Positive kernels for the spin-1 chain with Ising couplings (2/3)^(r − 1), a transverse field and single-ion anisotropy

Each site n ∈ ℤ has a spin Sₙ of length 1 (ħ = 1), and

H = Σₙ Σᵣ J(r) SˣₙSˣₙ₊ᵣ + Σₙ [−1.5 Sᶻₙ − 0.5 (Sᶻₙ)²],

with J(r) = (2/3)^(r − 1) for every r ≥ 1. Bound the ground-state energy per site, e, with no cut-off on the range.

Bounds are rounded outwards (lower ones down, upper ones up), and each term of a lower bound is rounded down. Gaps and percentages come from the printed numbers.

For a block of ℓ adjacent spins with total spin T, let Q(ℓ) = (Tˣ)² ≥ 0. Summed over positions, it holds each pair at distance r < ℓ with weight 2(ℓ − r), and each (Sˣₙ)² with weight ℓ. Since J = 1, 2/3, 4/9, 8/27, 16/81, 32/243, … is convex, the numbers a(ℓ) = [J(ℓ − 1) − 2J(ℓ) + J(ℓ + 1)]/2 are positive: a(4) = 2/81, a(5) = 4/243, a(6) = 8/729, a(7) = 16/2187, …. Per site, the sum of a(ℓ)Q(ℓ) over ℓ ≥ 4 is ½G(0) (Sˣₙ)² + Σᵣ G(r) SˣₙSˣₙ₊ᵣ, where G equals J for r ≥ 3 and continues inwards along a straight line, G(2) = 16/27, G(1) = 20/27 and G(0) = 8/9. G is called a positive kernel because this operator is nonnegative.

Taking that operator out of H leaves J − G = 7/27 at r = 1 and 2/27 at r = 2, the short-range terms, and the self-energy −(4/9) (Sˣₙ)². This is the sum of the translates of

K = (7/54) (Sˣ₁Sˣ₂ + Sˣ₂Sˣ₃) + (2/27) Sˣ₁Sˣ₃ − (1/2) (Sᶻ₁ + Sᶻ₂ + Sᶻ₃) − (1/6) [(Sᶻ₁)² + (Sᶻ₂)² + (Sᶻ₃)²] − (4/27) [(Sˣ₁)² + (Sˣ₂)² + (Sˣ₃)²],

and so at least K's lowest level per site. The sectors of K begin at −2.24853 for even parity of the number of steps down from all spins up and −1.734 for odd. So e ≥ −2.2486.

A matrix-product state of bond dimension 24, with blocks of over 49 spins bounded piecewise by Cauchy–Schwarz, gives e ≤ −2.071. It has ⟨Q(4)⟩ = 1.48, ⟨Q(5)⟩ = 1.73, ⟨Q(6)⟩ = 1.99, ⟨Q(7)⟩ = 2.24 and ⟨Q(12)⟩ = 3.48. Its Σ a(ℓ)⟨Q(ℓ)⟩ over 4 ≤ ℓ ≤ 49 is 0.147, which is 83% of the gap from −2.071 down to −2.2486.

Using only blocks with ℓ ≥ 6 gives G(0), …, G(4) ≈ 0.5267, 0.4609, 0.3951, 0.3292, 0.2634, so J − G ≈ 0.5391, 0.2716, 0.1152, 0.0329. Sharing each remaining term unevenly among its copies on five spins gives

K = 0.062 Sˣ₁Sˣ₂ + 0.163 Sˣ₂Sˣ₃ + 0.2101 Sˣ₃Sˣ₄ + 0.104 Sˣ₄Sˣ₅ + 0.091 Sˣ₁Sˣ₃ + 0.0906 Sˣ₂Sˣ₄ + 0.09 Sˣ₃Sˣ₅ + 0.073 Sˣ₁Sˣ₄ + 0.0422 Sˣ₂Sˣ₅ + 0.0329 Sˣ₁Sˣ₅ − 0.068 Sᶻ₁ − 0.19 Sᶻ₂ − 0.725 Sᶻ₃ − 0.517 Sᶻ₄ − 0.031 (Sᶻ₁)² − 0.077 (Sᶻ₂)² − 0.207 (Sᶻ₃)² − 0.161 (Sᶻ₄)² − 0.024 (Sᶻ₅)² − 0.006 (Sˣ₁)² − 0.027 (Sˣ₂)² − 0.1434 (Sˣ₃)² − 0.099 (Sˣ₄)² + 0.012 (Sˣ₅)².

The sectors of K begin at −2.16602 for even parity and −2.143 for odd. So e ≥ −2.1661 − 0.0002 (rounding of the couplings) = −2.1663.

Below, couplings that fit in a cluster are bounded by minimizing over density matrices with equal left and right marginals. The longer ones are each set to their least value, −J(r), or absorbed in a kernel that equals J at those distances. It is the straight line, or an optimized one that may hold any squares of weighted sums of 25 adjacent spins. A gap is the distance to −2.071 as a fraction of that bound's depth below the infinite-temperature energy of −1/3.

spins | ΣJ beyond the cluster | bond by bond | gap | straight line | gap | optimized | gap | its time
3 | 1.3 | −3.472 | 81% | −2.248 | 10% | −2.208 | 7.9% | 0.05 s
4 | 0.89 | −3.015 | 54% | −2.202 | 7.5% | −2.171 | 5.8% | 0.1 s
5 | 0.59 | −2.705 | 36% | −2.166 | 5.5% | −2.143 | 4.1% | 2 s

Altogether −2.143 ≤ e ≤ −2.071. The lower bound comes from the table's optimized entry for five spins, by a separate certificate that is not printed. On five spins the optimized kernel leaves a gap of 0.072, 8.8 times smaller than the 0.634 from bounding far bonds one by one. The kernels there, and the uncertified means of SˣₙSˣₙ₊ᵣ, are:

r | J | straight-line G | optimized G | mean with the optimized G | in the trial state
0 | – | 0.53 | 0.38 | – | –
1 | 1.0 | 0.46 | 0.34 | −0.078 | −0.093
2 | 0.67 | 0.40 | 0.30 | −0.037 | −0.034
3 | 0.44 | 0.33 | 0.26 | −0.037 | −0.013
4 | 0.30 | 0.26 | 0.23 | −0.078 | −0.006